A wire with six sharp bends

A hard-walled strip of width 1 has mitred corners. Its centre line comes from infinity, turns 135° left at A, runs 3, turns 105° right at B, runs 2, turns 45° left at C, runs 1, turns 90° right at D, runs 2.5, turns 120° left at E, runs 1.5, turns 30° left at F, and goes on for ever. Bound the eigenvalues λₙ of −∇² below the continuum's edge π².

Bounds are rounded outwards (lower ones down, upper ones up), and the sector's radius is rounded down. Gaps and binding energies come from the printed numbers.

A 45° sector of radius 2.613 fits into the outer corner at A, out to the inner corner. The first zero of J₄ is below 7.589, so λ₁ ≤ (7.589/2.613)² ≤ 8.436, which is already below the edge.

Let the two leads start 1/4 beyond the first and last inner corners. Cut each lead off. A hard wall at the cut raises the levels. A Robin wall with the coefficient κ = √(t − ε), where t is that lead's threshold, can only lower any level that lies below the energy ε. With ε at the edge, finite elements (Lehmann–Goerisch from below, Ritz from above) bracket the count:

lead kept, in widths | Robin levels ≥ | hard levels ≤ | count | time
0 | 6.664, 7.815, 8.651, 9.322, 11.21 | 7.354, 7.951, 8.675, 9.353, 11.81 | 4 | 0.5 s
1/2 | 6.909, 7.863, 8.654, 9.326, 10.65 | 7.035, 7.899, 8.663, 9.342, 11.75 | 4 | 0.5 s
3/2 | 6.966, 7.878, 8.657, 9.331, 10.21 | 6.974, 7.883, 8.660, 9.336, 11.10 | 4 | 0.5 s

Putting ε at each level gives the lower bounds below, and trial tails that decay at the rate κ give the upper ones. Binding is the edge minus the upper bound.

n | κ | lower | upper | binding/edge | gap/binding
1 | 1.702 | 6.9677 | 6.9710 | 29.4% | 0.11%
2 | 1.409 | 7.8792 | 7.8815 | 20.1% | 0.12%
3 | 1.1 | 8.65865 | 8.65891 | 12.3% | 0.021%
4 | 0.7318 | 9.33358 | 9.33389 | 5.43% | 0.058%

So exactly four levels lie below the edge. By the same method, a lone bend has its lowest level in [9.8597, 9.8599] at 30°, [9.8208, 9.8210] at 45°, [9.1690, 9.1702] at 90°, [8.6429, 8.6454] at 105°, [7.9131, 7.9186] at 120° and [6.9769, 6.9784] at 135°. So by the upper bounds λ₁ binds 1.00 times as strongly as the sharpest bend alone. The table gives the trial probabilities (uncertified).

n | AB | BC | CD | DE | EF | both ends
1 | 50.3% | 0.3% | <0.1% | <0.1% | <0.1% | 49.4%
2 | <0.1% | 0.2% | 1.1% | 50.2% | 46.2% | 2.3%
3 | 40.3% | 50.2% | 5.0% | 2.5% | 0.5% | 1.5%
4 | 8.1% | 10.9% | 39.0% | 37.0% | 3.7% | 1.3%